Local-energy lower bounds in the S sector of charges −2, −3, +3 with masses 6, 1, 3

Particles 1, 2 and 3 have charges −2, −3, +3 and masses 6, 1, 3, and move in continuous space. With ħ = 1,
H = p₁²/12 + p₂²/2 + p₃²/6 − 6/r₁ − 9/r₂ + 6/r₁₂,
where r₁ and r₂ are measured from particle 3 and p₃ = −p₁ − p₂.
The S sector has L = 0 and even parity. Its continuum starts at E∞ = −36, the 1s energy of the pair (1, 3), whose reduced mass is 2. Bound the bottom E₁ of its spectrum from below without knowing any higher level, with gaps relative to the binding energy B = E∞ − E₁.

Bounds and the final range are rounded outwards (lower ends down, upper ends up). Gaps come from the printed numbers.

Barta's inequality. Take φ = exp(−S), which needn't be normalizable. Writing ψ = φf gives ⟨H⟩ = ∫ |φ|² Σᵢ|∇ᵢf|²/(2mᵢ) + ⟨Hφ/φ⟩, so E₁ is at least the infimum of the local energy Hφ/φ = V + Σᵢ(ΔᵢS − |∇ᵢS|²)/(2mᵢ). The poles of the potential V cancel if S's slope in each distance is exactly that pair's reduced mass times its attraction, here 2 × 6, 0.75 × 9 and −(6/7) × 6. That gives S₀ = 12r₁ + 6.75r₂ − (36/7)r₁₂ and, with θᵢ the angle at particle i,
Hφ/φ = −4581/56 + (72/7) cos θ₁ + (243/7) cos θ₂ − 27 cos θ₃.
This is least on a straight line, since a stationary triangle would need all three cosines' coefficients to share a strict sign. With particle 1, 2 or 3 in the middle it is −84.375, −7461/56 or −549/56, so E₁ ≥ −7461/56. Dropping the repulsion and p₃² gives −148.5, which is worse. From above, 126 Hylleraas terms give E₁ ≤ −41.277, which sets the scale B ≈ 5.277.

Cubic corrections. Take S = S₀ + P/(ℓ² + r₁² + r₂²) with ℓ = 0.2, where the cubic P leaves those slopes unchanged wherever two particles meet. Hφ/φ is concave in P, so the best P solves a convex problem. Its terms were dropped one at a time, always the one least missed on a sample of triangles. The table admits them in the reverse order, and gives the best bound so far:
term added | E₁ ≥ | gap/B
r₁₂² | −7461/56 | 17
r₁(r₂² − r₁₂²) | −101.5 | 11
r₂³ | −90.4 | 9.3
r₂(r₁² − r₁₂²) | −89.1 | 9.1
[r₁r₂(r₁ + r₂ − r₁₂) + r₁₂(r₁² + r₂²)/2] | −85.9 | 8.5
r₁₂³ | −83.9 | 8.1
r₁³ | −70.9 | 5.6
r₁₂(r₁² − r₂²) | −69.3 | 5.3
r₁² | −67.3 | 4.9
r₂² | −66.3 | 4.7
With all the terms, ℓ = 0.08 gives −71.3, ℓ = 0.6 gives −71.3 and ℓ = 1 gives −86.8.

Certificates. Clearing denominators turns Hφ/φ − E into a polynomial of degree 11, and its Bernstein coefficients are checked to be nonnegative on boxes of size and shape that cover all triangles, however large. With P's coefficients rounded, which can cost a little,
P = 0.45r₁₂² − 3.8r₁(r₂² − r₁₂²) proves E₁ ≥ −102;
P = 0.62r₁₂² − 4.6r₂³ − 0.88r₁₂³ − 3r₁(r₂² − r₁₂²) − 3.2r₂(r₁² − r₁₂²) + 3.6[r₁r₂(r₁ + r₂ − r₁₂) + r₁₂(r₁² + r₂²)/2] proves E₁ ≥ −84.1;
P = 0.86r₁² + 0.76r₁₂² − 5.8r₁³ − 6.1r₂³ − 4.3r₁₂³ − 7.8r₁(r₂² − r₁₂²) − 5.8r₂(r₁² − r₁₂²) − 2.6r₁₂(r₁² − r₂²) + 7.3[r₁r₂(r₁ + r₂ − r₁₂) + r₁₂(r₁² + r₂²)/2] proves E₁ ≥ −67.5. On a few triangles, the local energy of S₀ compares as follows with that for the last P, whose three parts use the unrounded slopes:
r₁, r₂, r₁₂ | Hφ/φ for S₀ | S's three slopes | V | terms linear in S | quadratic term | Hφ/φ
0.07, 0.14, 0.14 | −56 | 12.5, 4.03, 1.00 | −107 | 126 | −59 | −40
0.07, 0.14, 0.21 | −10 | 13.6, 5.71, 0.699 | −121 | 145 | −48 | −24
0.07, 0.35, 0.28 | −84 | 11.5, 0.640, 3.51 | −90 | 95 | −39 | −34
0.07, 0.35, 0.42 | −10 | 13.2, 2.63, 1.54 | −97 | 105 | −45 | −37
0.14, 0.07, 0.07 | −133 | 10.6, 5.65, −1.54 | −86 | 116 | −77 | −47
0.14, 0.7, 0.7 | −49 | 11.8, 0.808, 2.72 | −47 | 44 | −43 | −46
0.28, 0.35, 0.07 | −84 | 11.4, 1.52, −1.96 | 38.6 | 11.8 | −43.1 | 7.3
0.35, 0.14, 0.28 | −101 | 5.68, 6.14, 1.95 | −60 | 68 | −41 | −33

What holds the cubic bound down at ℓ = 0.2. The dual optimum (uncertified) is a distribution over the triangles where Hφ/φ is least. Each row merges nearby triangles and shows the heaviest:
weight | r₁, r₂, r₁₂
50% | 0.168, 0.207, 0.317
18% | infinitely large, as 1.00 : 1.00 : ≈ 0 (flat)
12% | ≈ 0, 0.198, 0.198 (flat)
12% | 0.0696, 0.0696, ≈ 0 (flat)
6% | infinitely large, as 1.00 : ≈ 0 : 1.00 (flat)
2% | 0.189, ≈ 0, 0.189 (flat)
< 1% | all others

Higher degrees. Take S = S₀ + P/(ℓ² + r₁² + r₂²)ⁿ, with P of degree 2n + 1 and ℓ from a coarse scan:
n | coefficients | ℓ | E₁ ≥ | gap/B | seconds
1 | 10 | 0.2 | −66.3 | 4.7 | 1
2 | 40 | 0.2 | −43.94 | 0.50 | 7
3 | 98 | 0.1 | −41.874 | 0.11 | 60
So −41.874 ≤ E₁ ≤ −41.277. The binding energy lies between 5.277 and 5.874.